Four spinless fermions in a quartic double well, in one dimension

Four spinless fermions (ħ = m = 1) move in the continuum on the whole line, in the potential v(x) = 0.25x⁴ − 1.5x² + 0.5x. They have the Rydberg-dressed repulsion w(r) = 1/[1 + r⁶]. E is the lowest level, and E′ the second level.

Bounds, including those on v and orbital energies, are rounded outwards (lower ones down, upper ones up). Gaps come from the printed numbers.

Cutting the line at ±5 with Neumann conditions can only lower E, and v ≥ 116.250 outside. With one, two, three or four particles out there, their repulsion dropped and the rest bounded as below, the energy is at least −1.749 + 116.250 = 114.501, −2.328 + 2 × 116.250 = 230.172, −1.910 + 3 × 116.250 = 346.840 or 4 × 116.250 = 465.000. So a lower bound for |x| < 5 holds on the whole line, up to 114.501.

Inside the cuts, orbitals 1 to 6 have energies of at least −1.910, −0.446, 0.151, 1.292, 2.538, 4.012. Dropping w gives E ≥ −1.910 − 0.446 + 0.151 + 1.292 = −0.913.

A preliminary trial state gives E ≤ 0.22. Bazley's inequality w ≥ P[P(w + c)⁻¹P]⁻¹P − c holds for any projection P and shift c > 0. If P keeps the orbital products with energy under the cutoff 0.22 + 6c, all others stay at or above 0.22, and a finite matrix gives the bound. Projected singly, the pairs in the orbitals (1,2,3,4), even or odd under exchange, would trade means for harmonic means:
pair | number | ⟨w⟩ | 1/⟨1/(w + 0.2)⟩ − 0.2
(1,2) odd | 1 | 0.053 − 0.014 ≈ 0.039 | 0.015
(1,3) odd | 1 | 0.492 − 0.136 ≈ 0.356 | 0.166
(1,4) odd | 1 | 0.260 − 0.045 ≈ 0.215 | 0.077
(2,3) odd | 1 | 0.221 − 0.130 ≈ 0.091 | 0.037
(2,4) odd | 1 | 0.417 − 0.154 ≈ 0.263 | 0.111
(3,4) odd | 1 | 0.325 − 0.115 ≈ 0.210 | 0.072
First order is about −0.913 + 0.039 + 0.356 + 0.215 + 0.091 + 0.263 + 0.210 ≈ 0.261. The cutoff 1.42 keeps two states and gives −0.228. The best trial state's main configurations in the first eight orbitals have these uncertified weights.
orbitals | energy | in that matrix's lowest state | in the best trial state
(1,2,3,4) | −1.910 − 0.446 + 0.151 + 1.292 = −0.913 | 0.9978 | 0.9862
(1,2,3,5) | −1.910 − 0.446 + 0.151 + 2.538 = 0.333 | 0.0022 | 0.0043
(1,2,4,5) | −1.910 − 0.446 + 1.292 + 2.538 = 1.474 | left out | 0.0034
(2,3,4,5) | −0.446 + 0.151 + 1.292 + 2.538 = 3.535 | left out | 0.0012
(1,3,4,6) | −1.910 + 0.151 + 1.292 + 4.012 = 3.545 | left out | 0.0010
(1,3,4,5) | −1.910 + 0.151 + 1.292 + 2.538 = 2.071 | left out | 0.0007
(1,2,3,6) | −1.910 − 0.446 + 0.151 + 4.012 = 1.807 | left out | 0.0006
all others | – | under 0.0005 | 0.0026

Rayleigh–Ritz with walls at ±5 gives upper bounds, and gaps are relative to w's effect, 1.13.
c | cutoff | Neumann states | lower | upper | gap | time
0.2 | 1.42 | 2 | −0.23 | 0.26 | 43% | 30 ms
0.5 | 3.22 | 6 | 0.003 | 0.245 | 21% | 30 ms
1 | 6.22 | 17 | 0.169 | 0.226 | 5.0% | 30 ms
2 | 12.22 | 66 | 0.2136 | 0.2192 | 0.50% | 40 ms
3 | 18.22 | 165 | 0.2165 | 0.2188 | 0.20% | 60 ms
7 | 42.22 | 1324 | 0.21832 | 0.21852 | 0.018% | 0.91 s
At the fixed cutoff 18.22, c = 0.15 gives 0.2068, c = 1.5 gives 0.2150, c = 3 gives 0.2165 and c = 3.3 gives only the omitted states' 18.22 − 6 × 3.3 = −1.58. Altogether 0.21832 ≤ E ≤ 0.21852.

The same method encloses the other states.
state | bound without w (inside the cuts) | main orbitals and weight | lower | upper | minus E
second level | 0.333 | (1,2,3,5), 98% | 1.56630 | 1.56651 | [1.34778, 1.34819]
third level | 1.474 | (1,2,4,5), 97% | 2.73414 | 2.73438 | [2.51562, 2.51606]

Other repulsions give:
w | E | E′ − E
0.1/[1 + r⁶] | [−0.79392, −0.79388] | [1.25644, 1.25652]
0.25/[1 + r⁶] | [−0.62014, −0.62004] | [1.27217, 1.27237]
0.5/[1 + r⁶] | [−0.33524, −0.33496] | [1.29784, 1.29842]
1.5/[1 + r⁶] | [0.7495, 0.7514] | [1.3932, 1.3971]